Anticommutation bounds for Ising bonds with mixed axes on a triangle between two hexagons

With Pauli matrices X, Y, Z on 15 sites, H is the sum of
2XᵢXⱼ on i–j = 1–2, 3–4, 5–6, 7–8, 9–10, 11–12
ZᵢZⱼ on i–j = 1–6, 2–3, 4–5, 7–12, 8–9, 10–11
2YᵢYⱼ on i–j = 1–3, 1–5, 2–13, 3–5, 4–14, 6–15, 7–9, 7–11, 8–13, 9–11, 10–14, 12–15
Bound its lowest eigenvalue E₀.

Bounds, including those on the stars' eigenvalues, are rounded outwards (lower ones down, upper ones up). Percentages come from the printed bounds.

The 24 terms alone give E₀ ≥ −18×2 − 6×1 = −42. If strings P anticommute in pairs, (Σ cP)² = Σ c². Split H into such groups, and add up their minima:
  2X₁X₂ + Z₂Z₃ + 2Y₂Y₁₃ ≥ −3
  2X₃X₄ + Z₄Z₅ + 2Y₄Y₁₄ ≥ −3
  2X₅X₆ + Z₁Z₆ + 2Y₆Y₁₅ ≥ −3
  2X₇X₈ + Z₈Z₉ + 2Y₈Y₁₃ ≥ −3
  2X₉X₁₀ + Z₁₀Z₁₁ + 2Y₁₀Y₁₄ ≥ −3
  2X₁₁X₁₂ + Z₇Z₁₂ + 2Y₁₂Y₁₅ ≥ −3
  the 6 terms left, one by one, ≥ −12
So E₀ ≥ −6×3 − 6×2 ≥ −30.000.

Halving some terms between two groups does better:
  X₁X₂ + 0.5Z₂Z₃ + 2Y₁Y₃ ≥ −√5.25
  X₁X₂ + 0.5Z₂Z₃ + 2Y₂Y₁₃ ≥ −√5.25
  X₃X₄ + 0.5Z₄Z₅ + 2Y₃Y₅ ≥ −√5.25
  X₃X₄ + 0.5Z₄Z₅ + 2Y₄Y₁₄ ≥ −√5.25
  X₅X₆ + 0.5Z₁Z₆ + 2Y₁Y₅ ≥ −√5.25
  X₅X₆ + 0.5Z₁Z₆ + 2Y₆Y₁₅ ≥ −√5.25
  X₇X₈ + 0.5Z₈Z₉ + 2Y₇Y₉ ≥ −√5.25
  X₇X₈ + 0.5Z₈Z₉ + 2Y₈Y₁₃ ≥ −√5.25
  X₉X₁₀ + 0.5Z₁₀Z₁₁ + 2Y₉Y₁₁ ≥ −√5.25
  X₉X₁₀ + 0.5Z₁₀Z₁₁ + 2Y₁₀Y₁₄ ≥ −√5.25
  X₁₁X₁₂ + 0.5Z₇Z₁₂ + 2Y₇Y₁₁ ≥ −√5.25
  X₁₁X₁₂ + 0.5Z₇Z₁₂ + 2Y₁₂Y₁₅ ≥ −√5.25
So E₀ ≥ −12×√5.25 ≥ −27.496.

Or split H into stars, each with half of each of one site's bonds. Their lowest eigenvalues are at least −2.292 for {1,3,5,7,9,11}, −1.5 for {2,4,6,8,10,12} and −2 for {13,14,15}, so E₀ ≥ −28.752.

From above, take a stabilizer state with X₃X₄ = Y₁Y₅ = Y₂Y₁₃ = Y₆Y₁₅ = Y₇Y₉ = Y₈Y₁₃ = Y₉Y₁₁ = Y₁₀Y₁₄ = Y₁₂Y₁₅ = −1. Then Y₇Y₁₁ = Y₇Y₉·Y₉Y₁₁ = +1 (frustrated). The other 14 terms average 0, as each anticommutes with one of these (X₁X₂ with Y₁Y₅, X₅X₆ with Y₁Y₅, X₇X₈ with Y₇Y₉, X₉X₁₀ with Y₇Y₉, X₁₁X₁₂ with Y₉Y₁₁, Z₁Z₆ with Y₁Y₅, Z₂Z₃ with X₃X₄, Z₄Z₅ with X₃X₄, …). So E₀ ≤ −9×2 + 2 = −16.

A Lanczos vector on 32,768 states certifies E₀ ≤ −21.15358. Relative to that upper bound, the groups are 30% off, the stars 36% and the stabilizer state 24%. A moment bound minimizes ⟨H⟩ requiring only ⟨O†O⟩ ≥ 0, for O in the span of 1 and:
  the 45 single Paulis (7 moments after symmetry): E₀ ≥ −36.001, 70% off
  the 24 terms, knowing only which anticommute (Lovász): E₀ ≥ −27.496, 30% off
  the terms, with their true products (43 moments): E₀ ≥ −22.001, 4.0% off
  + all strings on a site or bond (104 moments, 0.1 s): E₀ ≥ −21.992, 4.0% off
  + products of touching terms (241 moments, 0.2 s): E₀ ≥ −21.237, 0.39% off
  + products of any two terms (1006 moments, 9 s): E₀ ≥ −21.15359, <0.001% off

Uncertified means of each type of term:
term | Lovász | last relaxation | a ground state
XX | −0.436 | −0.541 | −0.541
ZZ | −0.218 | −0.291 | −0.291
YY | −0.873 | −0.538 | −0.538